Bounds on the lowest ²Σ⁺ and ⁴Σ⁺ levels of LiHe₃⁶⁺ (line, R = 1 bohr)

Three electrons move in the continuum around fixed nuclei: He(1), Li, He(2) and He(3) lie on a line in that order, with spacing R, where R = 1. In atomic units Ĥ = h₁ + h₂ + h₃ + 1/r₁₂ + 1/r₁₃ + 1/r₂₃, with h = −∇²/2 − 2/r_He(1) − 3/r_Li − 2/r_He(2) − 2/r_He(3). Energies omit the nuclear repulsion, 4/1 + 2·6/1 + 4/2 + 6/2 + 4/3 ≈ 22.333. The point group is C∞v, of whose rotations about the z axis only multiples of 45° are used to sort the states. In each of the sectors ²Σ⁺ (totally symmetric) and ⁴Σ⁺, the levels are E₀ ≤ E₁ ≤ …, with each multiplet counted once. Enclose E₀.

Bounds are rounded outwards (lower ones and ρ down, upper ones up). Percentage gaps come from the printed numbers.

The simplest bound unites the centres. With the hydrogen-like g_A = −∇²/2 − 9/r_A, h = (2/9)g_He(1) + (1/3)g_Li + (2/9)g_He(2) + (2/9)g_He(3), so dropping the repulsion and filling each g's shells gives at least −91.125 for doublets (1s² 2s) and −60.75 for quartets (1s 2s 2p). The states of h below −1.9 are counted by the eigenvalues above 1 of its Birman–Schwinger kernel. Expanding that in 2024 Sturmians, with a bound on the rest, shows that eigenvalue number 29 is at most 0.977, so there are only 28: 10×σ + 5×π + 3×δ + φ. Gaussian orbitals |i⟩ approximate those, and 2×π + 3×σ more allow for correlation. Bounds on their residuals prove h ≥ Σ eᵢ|i⟩⟨i| − 1.9(1 − P), where P projects on all 35. These are the main ones used below, with their radius about the centre of charge, their mean inverse distance from each kind of centre (which shows where they sit) and their e:

orbital | √⟨r²⟩ | ⟨1/r_He(1)⟩ | ⟨1/r_Li⟩ | ⟨1/r_He(2)⟩ | ⟨1/r_He(3)⟩ | e
1σ | 0.708 | 0.99 | 2.88 | 1.15 | 0.54 | −9.605
2σ | 1.06 | 0.73 | 1.07 | 1.97 | 1.14 | −7.395
3σ | 1.49 | 1.75 | 1.08 | 0.74 | 0.86 | −5.995
4σ | 1.56 | 0.77 | 1.00 | 1.19 | 1.56 | −5.021
1π | 1.2 | 0.69 | 1.05 | 0.89 | 0.55 | −4.965
5σ | 1.6 | 0.63 | 0.80 | 0.83 | 0.51 | −3.947
1δ | 1.8 | 0.51 | 0.64 | 0.61 | 0.46 | −3.117
1φ | 2.6 | 0.38 | 0.44 | 0.43 | 0.37 | −2.087

Without repulsion a configuration has its bare energy, the sum of its e. Bazley's projection restores part of the repulsion: by Cauchy–Schwarz, 1/r₁₂ is at least the operator that is (Q r₁₂ Q)⁻¹ on a set Q of orbital pairs and 0 elsewhere. One use of it is to split Ĥ into pairs, as half the sum of hᵢ + hⱼ + 2/rᵢⱼ. Each term is then above −15.490 (³Σ⁺) as a triplet and −16.380 (¹Σ⁺) as a singlet. That gives (3/4)(−15.490 − 16.380) ≥ −23.903 for doublets, which have on average 3/2 pairs of each kind, and (3/2)(−15.490) ≥ −23.235 for quartets, whose three pairs are all triplets. With the three projected repulsions kept together, a state with an electron outside P is only known to lie above the other two electrons' bound plus that electron's −1.9. That is a ceiling on the bounds, at −17.694 − 1.9 = −19.594 for doublets and −16.222 − 1.9 = −18.122 for quartets. With all pairs in Q, the sectors with the lowest bounds are:

sector | lowest configuration | bare | configurations | E₀ ≥
²Σ⁺ | (1σ)² 2σ | −9.605 − 9.605 − 7.395 = −26.605 | 1687 | −23.448
²Π | (1σ)² 1π | −9.605 − 9.605 − 4.965 = −24.175 | 2364 | −21.026
²Δ | (1σ)² 1δ | −9.605 − 9.605 − 3.117 = −22.327 | 1758 | −19.706
²Φ | (1σ)² 1φ | −9.605 − 9.605 − 2.087 = −21.297 | 1204 | ceiling
⁴Σ⁺ | 1σ 2σ 3σ | −9.605 − 7.395 − 5.995 = −22.995 | 682 | −20.888
⁴Π | 1σ 2σ 1π | −9.605 − 7.395 − 4.965 = −21.965 | 1102 | −19.685
⁴Δ | 1σ 2σ 1δ | −9.605 − 7.395 − 3.117 = −20.117 | 800 | −18.271
⁴Σ⁻ | 1σ (1π)² | −9.605 − 4.965 − 4.965 = −19.535 | 539 | ceiling
⁴Φ | 1σ 2σ 1φ | −9.605 − 7.395 − 2.087 = −19.087 | 546 | ceiling

The next bare energies in ²Σ⁺ are (1σ)² 3σ at −25.205, 1σ (2σ)² at −24.395 and (1σ)² 4σ at −24.231. The next bare energies in ⁴Σ⁺ are 1σ 2σ 4σ at −22.021, 1σ 2σ 5σ at −20.947 and 1σ 3σ 4σ at −20.621. With Q limited to pairs of the lowest orbitals (36 s in all), the ceiling and the first two levels' bounds are:

orbitals | ²Σ⁺ ceiling | E₀ ≥ | E₁ ≥ | ⁴Σ⁺ ceiling | E₀ ≥ | E₁ ≥
2 | −19.772 | −23.868 | −23.736 | −18.191 | −22.287 | −21.313
3 | −19.738 | −23.683 | −22.860 | −18.165 | −21.287 | −21.043
4 | −19.710 | −23.615 | −22.331 | −18.145 | −20.968 | −20.193
7 | −19.689 | −23.590 | −22.307 | −18.144 | −20.964 | −19.985
12 | −19.687 | −23.580 | −22.298 | −18.141 | −20.957 | −19.978
18 | −19.669 | −23.553 | −22.250 | −18.135 | −20.927 | −19.939
28 | −19.665 | −23.544 | −22.239 | −18.133 | −20.918 | −19.923
31 | −19.648 | −23.523 | −22.214 | −18.129 | −20.910 | −19.910
35 | −19.594 | −23.448 | −22.149 | −18.122 | −20.888 | −19.866

For a normalized ψ of K symmetrized correlated Gaussians, λ = ⟨Ĥ⟩ is an upper bound and r = (Ĥ − λ)ψ is the residual. If λ < ρ ≤ E₁, then (Ĥ − E₀)(Ĥ − ρ) ≥ 0, which gives Temple's E₀ ≥ λ − ‖r‖²/(ρ − λ). Even with half its kinetic energy, h is certified to stay above −15.8. So with T the electrons' kinetic energy and any s > 0, Ĥ + c ≥ (T + s)/2 for c = 47.4 + s/2. Dividing the product by Ĥ + c discounts the residual's short wavelengths, and gives the weighted bound E₀ ≥ λ − μ(ρ + c)/(ρ − λ) for a certified μ ≥ 2⟨r|(T + s)⁻¹|r⟩. Both norms are rounded up far enough to cover the rounding of λ.

²Σ⁺ has ρ = −22.149, s = 10 and c = 52.4:

K | λ | ‖r‖² | μ | Temple's bound | weighted bound | seconds
4 | −22.729 | 45.8 | 0.685 | −101.7 | −58.457 | 0.3
8 | −22.994 | 33.6 | 0.349 | −62.8 | −35.489 | 0.8
16 | −23.141 | 26.8 | 0.194 | −50.2 | −29.058 | 1.7
32 | −23.226 | 19.4 | 0.0913 | −41.3 | −25.791 | 4.5
64 | −23.262 | 11.7 | 0.0323 | −33.8 | −24.140 | 13
128 | −23.275 | 7.37 | 0.0103 | −29.83 | −23.552 | 42
256 | −23.2791 | 3.65 | 0.00271 | −26.51 | −23.3517 | 160

In the last row ρ − λ = 1.1301, so the weighted bound subtracts 0.00271·30.251/1.1301 ≤ 0.0726.

⁴Σ⁺ has ρ = −19.866, s = 10 and c = 52.4:

K | λ | ‖r‖² | μ | Temple's bound | weighted bound | seconds
4 | −20.227 | 39.0 | 0.630 | −128.3 | −77.004 | 0.3
8 | −20.533 | 30.4 | 0.387 | −66.2 | −39.410 | 0.6
16 | −20.691 | 22.3 | 0.189 | −47.8 | −28.145 | 1.4
32 | −20.781 | 14.8 | 0.0774 | −37.0 | −23.534 | 3.5
64 | −20.814 | 10.7 | 0.0259 | −32.2 | −21.703 | 13
128 | −20.824 | 5.78 | 0.00702 | −26.86 | −21.063 | 44
256 | −20.8275 | 2.92 | 0.00154 | −23.87 | −20.8797 | 180

In the last row ρ − λ = 0.9615, so the weighted bound subtracts 0.00154·32.534/0.9615 ≤ 0.0522.

Here are the lower bounds together. In brackets is each one's gap to the best upper bound, relative to the ionization energy (the ion's ground energy, from a separate trial function, less this level's upper bound: −17.576 + 23.279 = 5.703 for ²Σ⁺) and the mean electron repulsion (2.074 for ⁴Σ⁺).

method | ²Σ⁺ | ⁴Σ⁺
united centres | −91.125 (1190%) | −60.75 (1925%)
bare | −26.605 (58%) | −22.995 (105%)
pairs | −23.903 (11%) | −23.235 (116%)
Bazley, 35 orbitals | −23.448 (3.0%) | −20.888 (2.9%)
Temple | −26.51 (57%) | −23.87 (147%)
weighted | −23.3517 (1.3%) | −20.8797 (2.5%)
E₀ ∈ | [−23.3517, −23.2791] | [−20.8797, −20.8275]

⁴Σ⁺ − ²Σ⁺ is in [2.3994, 2.5242], and the first row whose bound on ⁴Σ⁺ proves that order is "bare". Adding at least 22.333 for the centres puts ²Σ⁺ above −1.019, at least 8.203 above separated ground-state Li⁺ + He⁺ + He²⁺ + He²⁺ (at most −(3 − 5/16)² − 2 ≤ −9.222, by a screened 1s² trial function). Adding at least 22.333 for the centres puts ⁴Σ⁺ above 1.453, at least 9.953 above separated ground-state Li²⁺ + He⁺ + He⁺ + He²⁺ (−9/2 − 2 − 2 = −8.5). The lowest doublet is ²Σ⁺, as the same methods give ²Π ≥ −21.026, ²Δ ≥ −19.706 and at least −19.594 in every other sector. The lowest quartet is ⁴Σ⁺, as the same methods give ⁴Π ≥ −19.685, ⁴Δ ≥ −18.271 and at least −18.122 in every other sector. The last trial functions have these means, which are not bounds (Σ runs over the electrons or their pairs, and equivalent centres are averaged):

state | kinetic energy | r₁₂ | Σ1/rᵢⱼ | Σ1/r_He(1) | Σ1/r_Li | Σ1/r_He(2) | Σ1/r_He(3)
²Σ⁺ | 10.304 | 1.35 | 3.034 | 2.732 | 6.064 | 3.983 | 2.497
⁴Σ⁺ | 10.966 | 1.76 | 2.074 | 3.435 | 4.786 | 3.634 | 2.686